Relaxation rate of a birth–death process with pairwise autocatalysis

A count n = 0, 1, 2, … rises by one at rate b(n) = 16 + 0.1n(n − 1) (inflow + pairwise autocatalysis) and falls by one at rate d(n) = 0.5n + 0.25n(n − 1) (decay + pairwise competition). Bound the generator's gap Δ, with no cut-off on n.

Bounds are rounded outwards (lower ones down, upper ones up), and the constant B in Hardy's inequality is rounded up. Percentages come from the printed bounds.

For any observable f, the differences f(n+1) − f(n) decay under a tridiagonal matrix whose row n is −d(n), a(n) = b(n) + d(n+1), −b(n+1). Constants drop out, so its lowest level is Δ. A positive trial vector with successive ratios v(n) gives Chen's Barta-type bound Δ ≥ inf κ(n), κ = a(n) − d(n)/v(n−1) − b(n+1)v(n).
With v = 1, κ = 0.3n + 0.5, and runs 0.5, 0.8, 1.1, 1.4, 1.7, 2, …. Its least value is at n = 0, so Δ ≥ 1/2.

From π(n+1)/π(n) = b(n)/d(n+1), the equilibrium π runs 4.1×10⁻⁶, 0.00013, 0.0014, 0.0076, 0.0253, 0.0580, 0.0995, 0.1350, 0.1515, 0.1455, 0.1227, 0.0930, 0.0644, 0.0413, 0.0249, 0.0142, 0.0077, 0.0040, 0.0020, …, with median 9. Hardy's inequality gives Δ ≥ 1/(4B), where B is the largest product of a tail's probability and the resistance Σ1/(πb) between it and the median. From the unrounded π, the largest on each side are 0.192 × 1.20 for n ≤ 6 and 0.160 × 1.02 for n ≥ 12. So Δ ≥ 1/(4 × 0.231) ≥ 1.08.

To force κ ≥ x, take p(n) = b(n+1)v(n) from the pivots p(n) = a(n) − x − b(n)d(n)/p(n−1):
n | b | d | a | p at x = 3.1, rounded down | at 3.11, up
0 | 16 | 0 | 16.5 | 13.4 | 13.39
1 | 16 | 0.5 | 17.5 | 13.802 | 13.793
2 | 16.2 | 1.5 | 19.2 | 14.339 | 14.329
3 | 16.6 | 3 | 21.6 | 15.026 | 15.015
4 | 17.2 | 5 | 24.7 | 15.876 | 15.863
5 | 18 | 7.5 | 28.5 | 16.896 | 16.88
6 | 19 | 10.5 | 33 | 18.092 | 18.072
7 | 20.2 | 14 | 38.2 | 19.468 | 19.442
8 | 21.6 | 18 | 44.1 | 21.028 | 20.993
9 | 23.2 | 22.5 | 50.7 | 22.775 | 22.725
10 | 25 | 27.5 | 58 | 24.713 | 24.637
11 | 27 | 33 | 66 | 26.846 | 26.725
12 | 29.2 | 39 | 74.7 | 29.18 | 28.979
13 | 31.6 | 45.5 | 84.1 | 31.726 | 31.375
14 | 34.2 | 52.5 | 94.2 | 34.506 | 33.863
15 | 37 | 60 | 105 | 37.563 | 36.332
16 | 40 | 68 | 116.5 | 40.988 | 38.525
17 | 43.2 | 76.5 | 128.7 | 44.971 | 39.807
18 | 46.6 | 85.5 | 141.6 | 49.902 | 38.4
19 | 50.2 | 95 | 155.2 | 56.532 | 27.898
20 | 54 | 105 | 169.5 | – | −36.85
As p(19) ≥ b(20), continue with v = 1. Then κ(20 + j) − 3.1 ≥ 0.3j + 3.4 ≥ 0, so Δ ≥ 3.1. The pivot −36.85 shows that a finite block has a level at or below 3.11, so Δ ≤ 3.11.

The same two tests, with x optimized:
pivots kept | tail v | Δ ≥ | Δ ≤ | width over the best upper bound | seconds
4 | 1 | 1.34 | 10.5 | 295% | 0.02
8 | 1 | 2.30 | 5.80 | 113% | 0.03
12 | 1 | 2.89 | 3.81 | 30% | 0.03
16 | 1 | 3.080 | 3.22 | 4.5% | 0.03
20 | 1 | 3.1018 | 3.1132 | 0.37% | 0.03
24 | 1 | 3.10322 | 3.10384 | 0.020% | 0.02
28 | 1 | 3.10328 | 3.10332 | 0.0013% | 0.03

So 3.10328 ≤ Δ ≤ 3.10332, a width of 0.0013% of the upper bound. Hardy reaches 35% of that bound, and v = 1 reaches 16%. The test function n has ⟨b⟩/Var n ≈ 23.7/7.37, about 1.04 times that bound (uncertified).